Two bosons in a one-dimensional trap with a point barrier

Two identical bosons A of mass 1 move on a continuous line, each in a harmonic trap with ħ = ω = 1, at whose centre sits a fixed point barrier B. Pairs repel by gδ(x − x′), with g(AA) = 10 and g(AB) = 5. E is the third level of odd parity.

Bounds are rounded outwards (lower ones down, upper ones up). Gaps come from the printed numbers.

In mass-scaled coordinates this is a plane oscillator, where a pair of reduced mass μ makes a δ line of strength γ = g√μ: 10√(1/2) = 7.0711 for AA and 5√1 = 5.0000 for AB. Each ordering fills a wedge of angle φ, with cos²φ = (1/2) × 1/1² = 1/2 (45.00°) for AAB and φ = 90° for ABA. Free levels are 2, 4, 4, 6, 6, 6, 8, 8, …, and hard cores on all three pairs give 3 + 180°/45.00° in AAB, so 4 ≤ E ≤ 7.

In the free states with (3, 0) and (1, 2) quanta along and across AA, √π V = 7.0711 × [[1, 0], [0, 1/2]] + 2 × 5.0000 × [[5/16, 0.1083], [0.1083, 7/16]] ≈ [[10.196, 1.083], [1.083, 7.911]], with eigenvalues 7.479 and 10.628, so first order estimates 4 + 10.628/√π = 9.996, beyond even the hard-core value.

Weinstein weakens each line by letting it act on only n Hermite modes. With G their free resolvent, each negative eigenvalue of 1/γ + G(ε) is a level lifted above ε. Take ε = 5.3 and the mode x exp(−x²/2), which leaves 3.8 for the motion across. On one line G = Γ(−1.65)/2Γ(−1.15) = 0.18406. Between lines whose directions differ by θ, √π G = Σⱼ C(2j, j) 4⁻ʲ cos²ʲ⁻¹θ (cos²θ − 2j sin²θ)/(2j + 2 − ε):
AA and AB, θ = 45.00°: √(1/2) × [−1/3.3 + (1/4)/1.3 − (9/32)/0.7 − (25/128)/2.7 − (245/2048)/4.7 + …], so the whole series gives G = −0.25084
AB and the other AB, θ = 180° − 90.00°: G = 0 at a right angle.
On AA and the normalized sum of the AB modes (whose coupling to AA gains √2), 1/γ + G = [[0.14142 + 0.18406, −0.35474], [−0.35474, 0.20000 + 0.18406 + 0]], with eigenvalues −0.0012 and 0.711. Of three free levels under 5.3, two can stay, so E ≥ 5.3. At 5.35, [[0.361, −0.375], [−0.375, 0.420]] lifts zero of three, too few.

Rayleigh–Ritz with polynomials in each wedge's polar coordinates gives upper bounds. Gaps are relative to the shift from 4, about 2.17.
n | trial functions | lower | upper | gap | time
1 | hard cores | 5.30 | 7.00 | 78% | 40 ms
2 | hard cores | 5.50 | 7.00 | 69% | 50 ms
4 | 40 | 6.165 | 6.196 | 1.4% | 60 ms
8 | 84 | 6.17046 | 6.17079 | 0.015% | 80 ms
16 | 180 | 6.170748 | 6.170782 | 0.0016% | 0.16 s
32 | 288 | 6.1707772 | 6.1707818 | 0.00021% | 0.39 s
So 6.1707772 ≤ E ≤ 6.1707818. Eight modes give 4.796 without AA (whose trial ⟨V⟩ is 0.277) and 4.850 without AB (whose trial ⟨V⟩ is 0.399).

The same methods enclose the other low levels of this symmetry.
level | free | bounds (lower at n = 8) | all cores hard
lowest | 2 | [4.267286, 4.267342] | 1 + 180°/45.00° ≈ 5.000 in AAB
second | 4 | [4.869308, 4.869309] | 1 + 360°/90.00° ≈ 5.000 in ABA
fourth | 6 | [6.849575, 6.849576] | 3 + 360°/90.00° ≈ 7.000 in ABA
fifth | 6 | [8.035359, 8.035372] | 5 + 180°/45.00° ≈ 9.000 in AAB
sixth | 6 | [8.0883, 8.0896] | 1 + 360°/45.00° ≈ 9.000 in AAB

Scaling all couplings:
g(AA), g(AB) | lower at n = 16 | upper
1, 0.5 | 4.5180405 | 4.5180456
5, 2.5 | 5.633861 | 5.633911
20, 10 | 6.549115 | 6.549128
100, 50 | 6.9055720 | 6.9055727